Is there a gap in a qutrit chain with the move 11 ↔ 20?

Each site of an infinite chain has the states |0⟩, |1⟩, |2⟩, and H = Σhᵢ, where hᵢ acts on 2 consecutive sites as P₁ + (1/2)P₂, with orthogonal projectors on
P₁: |11⟩ − 2|20⟩
P₂: the span of |01⟩, |02⟩
Bound Δ, the infimum of the positive spectrum over all finite defects and domain walls between zero-energy states.

All bounds are rounded outwards (lower ones down, upper ones up). The percentage width comes from the printed bounds.

The moves conserve the count N(1) + 2N(2). Up to period 3, the repeating patterns on which no term acts are 0, 2, 12 and 122.

Upper bounds. H maps a finite defect in such patterns only to other shapes and positions of it, and any positive level among these is at least Δ. A search of thousands of defects for low levels gave these examples:
- …222 000… and …222 11 000… form a closed class, which stays in place. On it 5H = [[4,−2], [−2,1]]. Here there is 1 zero mode, and the next level is 1.
- …222 0 222… and …222 11 222… form a closed class, which stays in place. On it 10H = [[13,−4], [−4,2]]. Here the lowest level is (15 − √185)/20 ≤ 0.06993.
- …222 01 000…, …222 111 000… and …222 12 000… form a closed class, which stays in place. On it 10H = [[13,−4,0], [−4,4,−4], [0,−4,8]]. Here the lowest level is at most 0.0562362, a root of 50x³ − 125x² + 78x − 4.

On 3 sites, h₁+h₂ splits the strings on which it acts into connected classes:
001 (and 7 more with this spectrum): 1/2
011 020: [[7,−4], [−4,13]]/10, eigenvalues 1/2, 3/2
110 200 (and 1 more with this spectrum): [[1,−2], [−2,4]]/5, eigenvalues 0, 1
111 120 201: [[4,−4,−4], [−4,8,0], [−4,0,13]]/10, characteristic polynomial 50x³ − 125x² + 78x − 4, eigenvalues 0.0562, 0.957, 1.49
112 202: [[2,−4], [−4,13]]/10, characteristic polynomial 10x² − 15x + 1, eigenvalues (15 − √185)/20, (15 + √185)/20

A short certificate, checked exactly, is M = 0.522{h₁,h₂} + 0.363{h₂,h₃} + 0.115{h₃,h₄} + 0.6{h₁,h₃} + 0.4{h₂,h₄} + {h₁,h₄} + ΣᵢΣ_P aᵢ(P) g(P) Pᵢ ≥ 0, where h = Σg(P) P:
projector | g | a₁, a₂, a₃, a₄ | g − Σa
P₁ | 1 | 0.462, 0.35, 0.14, 0.02 | 0.028
P₂ | 1/2 | 0.001, 0.254, 0.169, 0.048 | 0.028
The anticommutators have total weight 1 at each distance up to 3, as in H², and farther terms commute and have products ≥ 0. So the translates of M add up to at most H² − 0.028H, and Δ ≥ 0.028.

Lower bounds. Let εₘ be the least nonzero level of m consecutive terms with open ends. Terms more than 1 apart commute, so their products are ≥ 0, and ‖h‖ ≤ 1. Squaring the block and adding its translates, as Knabe did, then gives Δ ≥ (mεₘ − 1)/(m − 1), which no length below makes positive. More flexibly, a semidefinite program makes Σᵢⱼhᵢhⱼ/(m − |i − j|) − γΣhᵢ/m + Y⊗1 − 1⊗Y ≥ 0 on the block, where Y acts on the excited states of m − 1 terms, within each class of strings that they connect. Over all translates Y cancels and only distant products are missing, so H² ≥ γH and Δ ≥ γ.
m | largest matrix | εₘ ≥ | in the class of | unknowns in Y | γ | seconds
2 | 3 | 0.0562 | 111 | 3 | fails (≈ −0.084) | 0.01
3 | 5 | 0.0562 | 1110 | 22 | 0.0562361 | 0.08
4 | 8 | 0.0562 | 11100 | – | not run | 0.03
5 | 13 | 0.0562 | 111000 | – | not run | 0.08
6 | 21 | 0.0562 | 1110000 | – | not run | 0.2
7 | 34 | 0.0562 | 11100000 | – | not run | 0.5

What mattered at m = 3. Each version of that inequality is limited by a worst block state (uncertified), whose products at distance 0, 1, … add up to about the best γ, in units of its energy. With Y = 0 it has 19, 50, 31% of its energy on successive terms (averaged over degenerate states), whereas Y forces equal shares.
version | % of its energy in the leading parts of h | products by distance | γ
Y = 0 | P₂: 60, P₁: 40 | 0.702, −0.960, ≈0 | none
no products beyond distance 1 | P₂: 66, P₁: 34 | 0.6698, −0.6136 | 0.0562361
full | P₂: 66, P₁: 34 | 0.6698, −0.6136, ≈0 | 0.0562361

So 0.0562361 ≤ Δ ≤ 0.0562362, a width of under 0.001% of the upper bound.